A sum of squares for eight Majorana fermions with seven couplings

The γᵢ are Hermitian, with γᵢγⱼ + γⱼγᵢ = 2δᵢⱼ, and act on 16 states, of both fermion parities. A string is a Hermitian product such as iγ₁γ₂, and squares to 1. Enclose the lowest eigenvalue E₀ of
  (a) H = −iγ₂γ₇ − γ₁γ₂γ₄γ₆ + γ₁γ₂γ₆γ₇ − γ₁γ₃γ₇γ₈ + γ₂γ₆γ₇γ₈ − γ₃γ₅γ₇γ₈ + γ₅γ₆γ₇γ₈
  (b) H = 2iγ₂γ₇ − γ₁γ₂γ₄γ₆ − γ₁γ₂γ₆γ₇ − 2γ₁γ₃γ₇γ₈ + γ₂γ₆γ₇γ₈ + 2γ₃γ₅γ₇γ₈ − 2γ₅γ₆γ₇γ₈

Bounds are rounded outwards (lower ones down, upper ones up). Unless stated otherwise, percentages come from the rounded numbers as printed.

(a) Giving each term its own lowest eigenvalue, E₀ ≥ −7. The aim is to write the energy as a constant plus squares A†A, whose means cannot be negative. Take
  A₁ = 2γ₅γ₆γ₇γ₈ + γ₁γ₅ − 2γ₃γ₆ + iγ₂γ₅γ₆γ₈ + γ₁γ₃γ₅γ₆
    A₁†A₁ = 11 − 4γ₁γ₆γ₇γ₈ − 8γ₃γ₅γ₇γ₈ − 4iγ₂γ₇ − 4γ₁γ₃γ₇γ₈ − 4γ₁γ₃γ₅γ₆
  A₂ = 6γ₂γ₆γ₇γ₈ + 3γ₂γ₅ − 2iγ₆γ₈ − 2γ₁γ₂γ₃γ₆ + γ₂γ₃γ₅γ₆ − 3γ₁γ₄γ₇γ₈
    A₂†A₂ = 63 + 36γ₅γ₆γ₇γ₈ − 24iγ₂γ₇ − 24γ₁γ₃γ₇γ₈ − 12γ₃γ₅γ₇γ₈ − 36γ₁γ₂γ₄γ₆ + 12γ₁γ₃γ₅γ₆ − 6γ₁γ₂γ₃γ₄γ₅γ₆γ₇γ₈
  A₃ = 3γ₇ − γ₁γ₂γ₇ + 4γ₂γ₆γ₈ − 3γ₁γ₇γ₈
    A₃†A₃ = 35 + 24γ₂γ₆γ₇γ₈ + 8γ₁γ₆γ₇γ₈ + 24γ₁γ₂γ₆γ₇
Let W = 6A₁†A₁ + 2A₂†A₂ + 3A₃†A₃, and compare it with the energy term by term:
operator | coefficient in W | in 72H
iγ₂γ₇ | 6·(−4) + 2·(−24) = −72 | −72
γ₁γ₂γ₄γ₆ | 2·(−36) = −72 | −72
γ₁γ₂γ₆γ₇ | 3·24 = 72 | 72
γ₁γ₃γ₇γ₈ | 6·(−4) + 2·(−24) = −72 | −72
γ₂γ₆γ₇γ₈ | 3·24 = 72 | 72
γ₃γ₅γ₇γ₈ | 6·(−8) + 2·(−12) = −72 | −72
γ₅γ₆γ₇γ₈ | 2·36 = 72 | 72
γ₁γ₆γ₇γ₈ | 6·(−4) + 3·8 = 0 | 0
γ₁γ₃γ₅γ₆ | 6·(−4) + 2·12 = 0 | 0
γ₁γ₂γ₃γ₄γ₅γ₆γ₇γ₈ | 2·(−6) = −12 | 0
1 | 6·11 + 2·63 + 3·35 = 297 | 0
So 72H = W − 297 + 12γ₁γ₂γ₃γ₄γ₅γ₆γ₇γ₈. As ⟨W⟩ ≥ 0 and no string's mean exceeds 1 in size, E₀ ≥ (−297 − 12)/72 = −103/24 ≥ −4.2917.

For an upper bound, start from the uniform mixture with γ₁γ₂γ₄γ₆ = γ₃γ₅γ₇γ₈ = 1, γ₂γ₆γ₇γ₈ = −1. With c = cos θ and s = sin θ, U = exp(iθG/2) has U†PU = cP + i·sPG if P anticommutes with G. Apply U in turn for
  G = iγ₁γ₅, c₁ = 15/17, s₁ = 8/17
  G = γ₂γ₃γ₅γ₈, c₂ = 15/17, s₂ = 8/17
  G = iγ₁γ₈, c₃ = 12/13, s₃ = 5/13
  G = iγ₂γ₅, c₄ = 24/25, s₄ = 7/25
Only products of the fixed strings have nonzero means in the starting state, so ⟨iγ₂γ₇⟩ = c₁s₂c₄ = 576/1445, ⟨γ₁γ₂γ₄γ₆⟩ = ⟨γ₃γ₅γ₇γ₈⟩ = c₁c₂c₃c₄ = 2592/3757, ⟨γ₁γ₂γ₆γ₇⟩ = −s₃c₄ = −24/65, ⟨γ₁γ₃γ₇γ₈⟩ = s₁ = 8/17, ⟨γ₂γ₆γ₇γ₈⟩ = −c₃c₄ = −288/325, ⟨γ₅γ₆γ₇γ₈⟩ = −c₃s₄ = −84/325. This gives ⟨H⟩ = −576/1445 − 2592/3757 − 24/65 − 8/17 − 288/325 − 2592/3757 − 84/325 ≤ −3.7628.

Hence −4.2917 ≤ E₀ ≤ −3.7628, a gap of 14% of the trial energy's depth below the spectrum's mean (at 0). Numerically (uncertified) E₀ ≈ −4.1923, so the upper bound has 81% of the slack. Of the unrounded lower bound's slack in the ground state, in shares rounded to add up, the squares in turn hold 54%, 34%, 12%, and the leftover terms 0%.

(b) Term by term, E₀ ≥ −11. Take
  A₁ = 4 − 10γ₁γ₃γ₇γ₈ + 4γ₁γ₅ − 4iγ₁γ₂γ₃γ₈ − 4γ₁γ₃γ₅γ₆ + γ₂γ₃γ₄γ₆γ₇γ₈
    A₁†A₁ = 165 − 80γ₁γ₃γ₇γ₈ − 32γ₁γ₃γ₅γ₆ + 80γ₃γ₅γ₇γ₈ + 80iγ₂γ₇ − 80γ₅γ₆γ₇γ₈ − 20γ₁γ₂γ₄γ₆ + 8γ₁γ₂γ₃γ₄γ₅γ₆γ₇γ₈
  A₂ = 6 + 5γ₂γ₆γ₇γ₈ − 2γ₁γ₈ + 4γ₁γ₃γ₅γ₆
    A₂†A₂ = 81 + 60γ₂γ₆γ₇γ₈ + 48γ₁γ₃γ₅γ₆ − 20γ₁γ₂γ₆γ₇ + 16γ₃γ₅γ₆γ₈
  A₃ = 10γ₆ + 6γ₁γ₂γ₄ − 8γ₁γ₂γ₇ − 3γ₃γ₅γ₈
    A₃†A₃ = 209 − 120γ₁γ₂γ₄γ₆ − 160γ₁γ₂γ₆γ₇ − 60γ₃γ₅γ₆γ₈
Let W = 6A₁†A₁ + 4A₂†A₂ + A₃†A₃:
operator | in W | in 240H
iγ₂γ₇ | 6·80 = 480 | 480
γ₁γ₂γ₄γ₆ | 6·(−20) − 120 = −240 | −240
γ₁γ₂γ₆γ₇ | 4·(−20) − 160 = −240 | −240
γ₁γ₃γ₇γ₈ | 6·(−80) = −480 | −480
γ₂γ₆γ₇γ₈ | 4·60 = 240 | 240
γ₃γ₅γ₇γ₈ | 6·80 = 480 | 480
γ₅γ₆γ₇γ₈ | 6·(−80) = −480 | −480
γ₁γ₃γ₅γ₆ | 6·(−32) + 4·48 = 0 | 0
γ₁γ₂γ₃γ₄γ₅γ₆γ₇γ₈ | 6·8 = 48 | 0
γ₃γ₅γ₆γ₈ | 4·16 − 60 = 4 | 0
1 | 6·165 + 4·81 + 209 = 1523 | 0
So 240H = W − 1523 − 48γ₁γ₂γ₃γ₄γ₅γ₆γ₇γ₈ − 4γ₃γ₅γ₆γ₈. Thus E₀ ≥ (−1523 − 48 − 4)/240 = −105/16 = −6.5625.

For an upper bound, start from the uniform mixture with γ₁γ₂γ₆γ₇ = γ₁γ₃γ₇γ₈ = γ₅γ₆γ₇γ₈ = 1. Apply U in turn for
  G = γ₂γ₅γ₆γ₈, c₁ = 15/17, s₁ = −8/17
  G = iγ₁γ₂γ₃γ₅γ₆γ₈, c₂ = 12/13, s₂ = −5/13
  G = iγ₁γ₈, c₃ = 24/25, s₃ = 7/25
Then ⟨iγ₂γ₇⟩ = s₁c₂ = −96/221, ⟨γ₁γ₂γ₄γ₆⟩ = 0, ⟨γ₁γ₂γ₆γ₇⟩ = c₂c₃ = 288/325, ⟨γ₁γ₃γ₇γ₈⟩ = c₁c₂ = 180/221, ⟨γ₂γ₆γ₇γ₈⟩ = −c₂s₃ = −84/325, ⟨γ₃γ₅γ₇γ₈⟩ = s₂c₃ = −24/65, ⟨γ₅γ₆γ₇γ₈⟩ = c₁c₂c₃ = 864/1105. This gives ⟨H⟩ = 2·(−96/221) − 288/325 − 2·(180/221) − 84/325 + 2·(−24/65) − 2·(864/1105) = −1932/325 ≤ −5.9446.

Hence −6.5625 ≤ E₀ ≤ −5.9446, a gap of 10% of the trial energy's depth below the spectrum's mean (at 0). Numerically E₀ ≈ −6.5002, so the upper bound has 90% of the slack. The squares hold 51%, 20%, 11%, and the leftover terms 18%.